A two-dimensional donor in a disc with a magnetic field: Temple and Lehmann bounds

In effective atomic units, H = ½(−i∇ + A)² − 1/r acts in the 2D continuum region r < 1.5, with ψ = 0 at r = 1.5. The vector potential A_φ = ½r describes a uniform field B = 1. States go as e^(imφ). Enclose E, the lowest level with m = 0. Levels are counted within that sector.

Bounds, including intermediate ones, are rounded outwards (lower ones down, upper ones up). Gaps and percentages come from the printed numbers.

If E < ρ ≤ E₂, the second level, then (H − E)(H − ρ) ≥ 0. That gives Temple's E ≥ ⟨H⟩ − variance/(ρ − ⟨H⟩) whenever ⟨H⟩ < ρ. Here ½(m/r + A_φ)² = 0.125r². The term 0.125r² is at least 0. Removing the wall at r = 1.5 lowers every level, to the Coulomb level n = 3/2, so E₂ ≥ −1²/(2·1.5²) ≥ −0.2223. A share 0.54 of the kinetic energy holds −1/r above its level n = 1/2, −2/0.54. The other 0.46 sees the empty cavity, whose second level exceeds 6.771, so E₂ ≥ 0.46·6.771 − 2/0.54 ≥ −0.5891. For a higher floor, a polynomial with one node whose local energy Hψ/ψ is proved to exceed 3.89 shows that E₂ does too. Rounding down, take ρ = 3.8.

Put r = 1.5x and write the radial function as f(x). On 0 < x < 1,
  Hf = [−64x f″ − 64f′ − (192 − 81x³)f]/(288x).
The measure is x dx, and f needs f(1) = 0. In two dimensions ⟨H²⟩ diverges without the cusp f′(0) = −3f(0), so that is imposed too. The first three basis functions are
  f₁ = 1 − 3x + 2x²,  Hf₁ = 2/9 − (4/3)x + (9/32)x² − (27/32)x³ + (9/16)x⁴
  f₂ = x² − x³,  Hf₂ = −8/9 + (4/3)x + (2/3)x² + (9/32)x⁴ − (9/32)x⁵
  f₃ = x³ − x⁴,  Hf₃ = −2x + (26/9)x² + (2/3)x³ + (9/32)x⁵ − (9/32)x⁶
i, j | ⟨fᵢ, fⱼ⟩ | ⟨fᵢ, Hfⱼ⟩ | ⟨Hfᵢ, Hfⱼ⟩
1, 1 | 1/60 | 923/40320 | 1302095/4644864
1, 2 | −1/420 | −911/26880 | ≈−0.198854285
2, 2 | 1/168 | 1343/80640 | 24209677/127733760
1, 3 | −1/420 | −1499/60480 | −13893967/63866880
2, 3 | 1/252 | 4853/332640 | ≈0.208006655
3, 3 | 1/360 | 18167/1330560 | ≈0.247123136

Alone, f₁ has ⟨H⟩ = 923/672 ≈ 1.374 and variance 14.933. Subtracting 14.933/2.426 ≈ 6.16 gives E ≥ −4.79.
The 2×2 secular equation 608256ε² − 1641600ε − 4990111 = 0 has roots −1.8167 and 4.5157 (rounded up), so E ≤ −1.8167. Lehmann's vector, which maximizes the Temple bound, is near
  f = f₁ + f₂ = 1 − 3x + 3x² − x³,
  Hf = −2/3 + (91/96)x² − (27/32)x³ + (27/32)x⁴ − (9/32)x⁵,
with ⟨H⟩ = −253/160 ≈ −1.5813 and variance 1.540. Subtracting 1.540/5.381 ≈ 0.2862 gives E ≥ −1.868.
The 3×3 secular equation ε³ − 19.1720ε² + 27.6038ε + 124.154 ≈ 0 has roots −1.8604, 3.8938 and 17.139 (rounded up), so E ≤ −1.8604. Lehmann's vector is near
  f = 5f₁ + 9f₂ − 3f₃ = 5 − 15x + 19x² − 12x³ + 3x⁴,
  Hf = −62/9 + (34/3)x − (121/96)x² − (199/32)x³ + (171/32)x⁴ − (27/8)x⁵ + (27/32)x⁶,
with ⟨H⟩ ≈ −1.8535 and variance 0.06146. Subtracting 0.06146/5.654 ≈ 0.0109 gives E ≥ −1.8644.

More polynomials close the gap, which is given relative to Δ = E₂ − E ≈ 5.75:
functions | Ritz upper | Temple with Ritz's vector | Lehmann lower | gap/Δ | seconds
1 | 1.4 | −4.8 | −4.8 | 1.1 | 0.002
2 | −1.816 | −2.005 | −1.868 | 0.0090 | 0.003
3 | −1.8604 | −1.8680 | −1.8643 | 6.8e-4 | 0.005
4 | −1.86127 | −1.86148 | −1.86139 | 2.1e-5 | 0.006
6 | −1.861287718 | −1.861287808 | −1.861287766 | 8.3e-9 | 0.008

The lower bound that each floor gives, with three functions:
floor | ρ | Lehmann
free atom | −0.2223 | −1.87673
shared kinetic energy | −0.5891 | −1.88158
local energy | 3.89 | −1.86275
At ρ = 3.8, raising the lower bound from −1.8643 to −1.861287766 closes 77% of the 3-function gap.

The sector's lowest level of H + g/r is concave in g, with slope ⟨1/r⟩. Local-energy bounds put it above −1.439 at g = 0.1, above −2.315 at g = −0.1 and below −1.861 at g = 0. The two chords give 4.22 ≤ ⟨1/r⟩ ≤ 4.54.